Barta's bound for the XXZ model on a 13-site fragment of the face-centred cubic lattice

For 13 spins 1/2, H = Σ (−SᵢˣSⱼˣ − SᵢʸSⱼʸ + SᵢᶻSⱼᶻ) over 28 bonds: 1–3, 1–5, 1–6, 1–8, 2–4, 2–6, 2–7, 2–9, 3–5, 3–8, 4–7, 4–9, 5–8, 5–10, 5–12, 6–8, 6–9, 6–10, 6–11, 7–9, 7–11, 7–13, 8–10, 8–12, 9–11, 9–13, 10–12, 11–13. Bound the lowest energy E with total Sᶻ = 1/2, and the step from E to the lowest energy with Sᶻ = 3/2.

Bounds are rounded outwards (lower ones down, upper ones up) unless marked “about”. Errors and the step's range come from the printed bounds.

Every exchange element is −1/2, though the graph has odd loops, so E ≥ min Hψ/ψ for any ψ > 0 on the 1716 configurations with 6 spins down. If a counts antiparallel bonds, ψ = 1 has Hψ/ψ = 7 − a. As a is at most 20 and averages 28×2×6×7/(13×12) = 196/13, −13 ≤ E ≤ −8.076.

Take ψ = tᵃ with t = 1.2. Exchanging an antiparallel bond's spins adds −½t^(the change in a) to the diagonal energy. The worst configuration at each a:
a | configurations | down spins of the worst | Hψ/ψ
20 | 3 | {3,5,6,7,9,12} | −3 − ½(9t⁻¹ + 4t⁻² + 2t⁻³ + 5t⁻⁴) ≥ −9.924
19 | 36 | {3,6,7,8,9,12} | −2.5 − ½(t + 4 + 4t⁻¹ + 8t⁻² + 2t⁻³) ≥ −10.124
18 | 143 | {1,2,5,7,10,11} | −2 − ½(2t + 8 + 4t⁻¹ + 4t⁻²) ≥ −10.256
17 | 286 | {2,3,5,7,10,11} | −1.5 − ½(5t + 9 + 3t⁻¹) ≥ −10.250
16 | 339 | {3,4,5,7,10,11} | −1 − ½(2t² + 8t + 4 + 2t⁻¹) ≥ −10.074
15 | 326 | {1,4,6,8,10,11} | −0.5 − ½(2t⁴ + 9t + 2 + 2t⁻¹) ≥ −9.807
14 | 239 | {2,3,4,5,7,10} | −½(t⁴ + 2t³ + 3t² + 5t + 2 + t⁻¹) ≥ −9.342
13 | 152 | {1,2,4,6,8,10} | 0.5 − ½(t⁶ + t⁴ + t³ + 2t² + 8t) ≥ −9.134
12 | 86 | {1…5,7} | 1 − ½(2t⁴ + 4t³ + 4t² + 2t) ≥ −8.610
11 | 44 | {1,2,3,6,8,10} | 1.5 − ½(2t⁶ + 2t³ + t² + 4t + 1 + t⁻¹) ≥ −7.251
10 | 24 | {1,2,3,5,6,8} | 2 − ½(2t⁴ + 2t³ + 3t² + 2t + 1) ≥ −5.662
9 | 18 | {1,3,4,5,8,10} | 2.5 − ½(2t⁴ + t³ + 3t² + 2t + t⁻¹) ≥ −4.215
8 | 10 | {1,3,4,5,8,12} | 3 − ½(2t⁶ + 2t³ + 2t² + 2t) ≥ −4.354
7 | 4 | {1,3,5,6,8,12} | 3.5 − ½(t⁴ + 3t² + t + t⁻¹ + t⁻⁴) ≥ −0.955
6 | 4 | {1,3,5,6,8,10} | 4 − ½(t⁶ + 2t⁴ + t³ + t² + t) ≥ −1.751
3 | 2 | {1,3,5,8,10,12} | 5.5 − ½(t⁶ + 2t⁴) ≥ 1.933
So E ≥ −10.256. Raising t worsens the row a = 17, and lowering it a = 18. Numerically, those values of a hold 30% and 25% of the true state's weight.

For comparison, H is half the sum of the stars of 3, 4, 5 and 6 bonds around every site, with the minima −(3 + 2)/4, −(4 + 2)/4, −(5 + 2)/4 and −(6 + 2)/4, so E ≥ ½(−4×1.25 − 4×1.5 − 2×1.75 − 3×2) = −10.25.

The eigenvector certifies −9.34373 ≤ E ≤ −9.34372. Barta's and Rayleigh's bounds, each optimized, with parameters counted after symmetry and errors relative to that upper end:
  tᵃ (1 parameter): −10.252 (9.7%) and −9.143 (2.1%)
  a factor per bond and site (12 parameters, 0.1 s): −9.692 (3.7%) and −9.240 (1.1%)
  + pairs at distance 2 (19 parameters, 0.1 s): −9.585 (2.6%) and −9.3397 (0.043%)
  + all pairs (22 parameters): −9.558 (2.3%) and −9.3398 (0.042%)
Rayleigh's best t is about 1.309, and at its unrounded value Barta's bound is about −11.5.

With 5 spins down, such functions give [−8.852, −8.651]. So by them alone the step lies between −8.852 + 9.3398 = 0.4878 and −8.651 + 9.558 = 0.907. That sector's eigenvector certifies [−8.65506, −8.65505], and the two eigenvectors narrow the difference to [0.68866, 0.68868].